Temple's bound by hand for the lowest Pᵉ level of charges −2, −1, +6 with masses 1, 2, ∞

Particles 1, 2 and 3 have charges −2, −1, +6 and masses 1, 2, ∞, and move in continuous space. With ħ = 1,
H = p₁²/2 + p₂²/4 − 12/r₁ − 6/r₂ + 2/r₁₂,
where r₁ and r₂ are measured from particle 3.
The Pᵉ sector has L = 1 and even parity. It has no s orbitals, so its continuum starts at E∞ = −18, the 2p energy of the pair (1, 3). Enclose its lowest level E₁ with a single exponential, relative to the binding energy B = E∞ − E₁.

Bounds are rounded outwards (lower ones down, upper ones up). Gaps and the final percentages come from the printed numbers.

The next level. Removing the positive term 2/r₁₂ lowers the first levels to −27 (2p2p), −22 (2p3p) and −20.25 (2p4p). On 2p2p and 2p3p, r₁₂ has the matrix D ≈ [0.60156, −0.11435; −0.11435, 1.1357], and by Cauchy–Schwarz 1/r₁₂ is at least the operator that is D⁻¹ on them and 0 elsewhere (Bazley's projection). Adding 2D⁻¹ to their energies gives [−23.610, 0.341; 0.341, −20.205], with eigenvalues −23.644 and −20.171. 2p4p and the higher states stay put, so, rounding down, E₂ ≥ −20.25. With no level in between, (H − E₁)(H + 20.25) ≥ 0, which is Temple's E₁ ≥ ⟨H⟩ − σ²/(−20.25 − ⟨H⟩) for a state with ⟨H⟩ < −20.25 and variance σ².

An uncorrelated function. Take φ = A exp(−5.8r₁ − 5.4r₂), with wⱼ = xⱼ + iyⱼ, A = w₁z₂ − z₁w₂ and θᵢ the angle at particle i:
Hφ/φ = −24.11 − 0.4/r₁ − 0.6/r₂ + 2/r₁₂.
Here ⟨1/r₁⟩ = 2.9, ⟨1/r₂⟩ = 2.7 and ⟨1/r₁₂⟩ ≈ 1.834488, so ⟨H⟩ ≈ −24.110000 − 1.160000 − 1.620000 + 3.668976 = −23.221024, which rounds up to −23.2210. Also ⟨1/r₁₂²⟩ ≈ 4.168394, ⟨1/r₁²⟩ = 841/75, ⟨1/(r₁r₁₂)⟩ ≈ 5.869558, ⟨1/r₂²⟩ = 9.72 and ⟨1/(r₂r₁₂)⟩ ≈ 5.543368. The covariances of 1/r₁, 1/r₂ and 1/r₁₂ are
[2.80, 0, 0.550; 0, 2.43, 0.590; 0.550, 0.590, 0.803].
Weighted by the coefficients in Hφ/φ, the diagonal gives 0.448 + 0.875 + 3.212 and the cross terms −2.296, so σ² ≈ 2.24. Subtracting 2.24/2.971 gives −23.975 ≤ E₁ ≤ −23.2210.

A correlated function. Take φ = A exp(−6r₁ − 5.8r₂ + 0.4r₁₂):
Hφ/φ = −26.53 − 0.2/r₂ + 0.8/r₁₂ + 2.4 cos θ₁ + 1.16 cos θ₂.
Here ⟨1/r₂⟩ ≈ 2.7628, ⟨1/r₁₂⟩ ≈ 1.7887, ⟨cos θ₁⟩ ≈ 0.66290 and ⟨cos θ₂⟩ ≈ 0.68576, so ⟨H⟩ ≈ −26.53000 − 0.55256 + 1.43096 + 1.59096 + 0.79548 = −23.26516, which rounds up to −23.2651. The covariances of 1/r₂, 1/r₁₂, cos θ₁ and cos θ₂ are
[2.6066, 0.58699, 0.19566, −0.23299; 0.58699, 0.74928, −0.079303, −0.082038; 0.19566, −0.079303, 0.10125, −0.027346; −0.23299, −0.082038, −0.027346, 0.093943].
Weighted by the coefficients in Hφ/φ, the diagonal gives 0.1043 + 0.4795 + 0.5832 + 0.1264 and the cross terms −0.8766, so σ² ≈ 0.4168. Subtracting 0.4168/3.0151 gives −23.4034 ≤ E₁ ≤ −23.2651.

For scale, a separate calculation with 91 Hylleraas terms gives −23.2956978 ≤ E₁ ≤ −23.2956904, whose upper end gives B ≈ 5.30. These are several choices of exp(−αr₁ − βr₂ + γr₁₂), some tuned on a coarse grid:
choice | α, β, γ | E₁ ≤ | σ² | E₁ ≥ | gap/B
hydrogenic | 6, 6, 0 | −23.0625 | 3.70 | −24.38 | 0.25
tuned for ⟨H⟩ at γ = 0 | 5.8, 5.2, 0 | −23.2244 | 2.304 | −24.000 | 0.15
tuned for Temple at γ = 0 | 5.8, 5.4, 0 | −23.2210 | 2.24 | −23.975 | 0.14
tuned for ⟨H⟩ | 6, 5.6, 0.4 | −23.27699 | 0.445 | −23.4241 | 0.028
tuned for Temple | 6, 5.8, 0.4 | −23.2651 | 0.4168 | −23.4034 | 0.026
exact cusps | 6, 6, 2/3 | −23.2152 | 1.463 | −23.709 | 0.093

One more term, ψ = (1 + t f) A exp(−6r₁ − 5.8r₂ + 0.4r₁₂), with t chosen for the lower bound:
f | t | E₁ ≤ | σ² | E₁ ≥ | gap/B
r₁₂² | −0.046 | −23.2590 | 0.4003 | −23.3921 | 0.025
r₁r₂ cos θ₃ | 0.19 | −23.2700 | 0.301 | −23.3697 | 0.019
(r₁ − r₂)² | 0.079 | −23.27031 | 0.3603 | −23.3897 | 0.023
r₂² | 0.19 | −23.27986 | 0.3604 | −23.3989 | 0.022
The table leaves out f = r₁₂, r₁r₂, r₁, r₂ and (r₁₂ − r₂), each of which removes under 3% of the lower bound's error. For f = r₁r₂ cos θ₃, in Lehmann's form, E₁ ≥ −20.25 + ‖(H + 20.25)ψ‖²/⟨ψ|H + 20.25|ψ⟩ ≈ −20.25 − (9.5079 − 1.0809t + 2.3074t²)/(3.0151 − 0.0064434t − 0.14692t²), which at t = 0.19 is at least −23.3697.

Measured from −23.2956904, that function's upper bound is 0.48% of B higher and its lower bound 1.4% lower, against 70% without repulsion. Bazley's small matrix itself gives E₁ ≥ −23.65, which is 6.7% lower.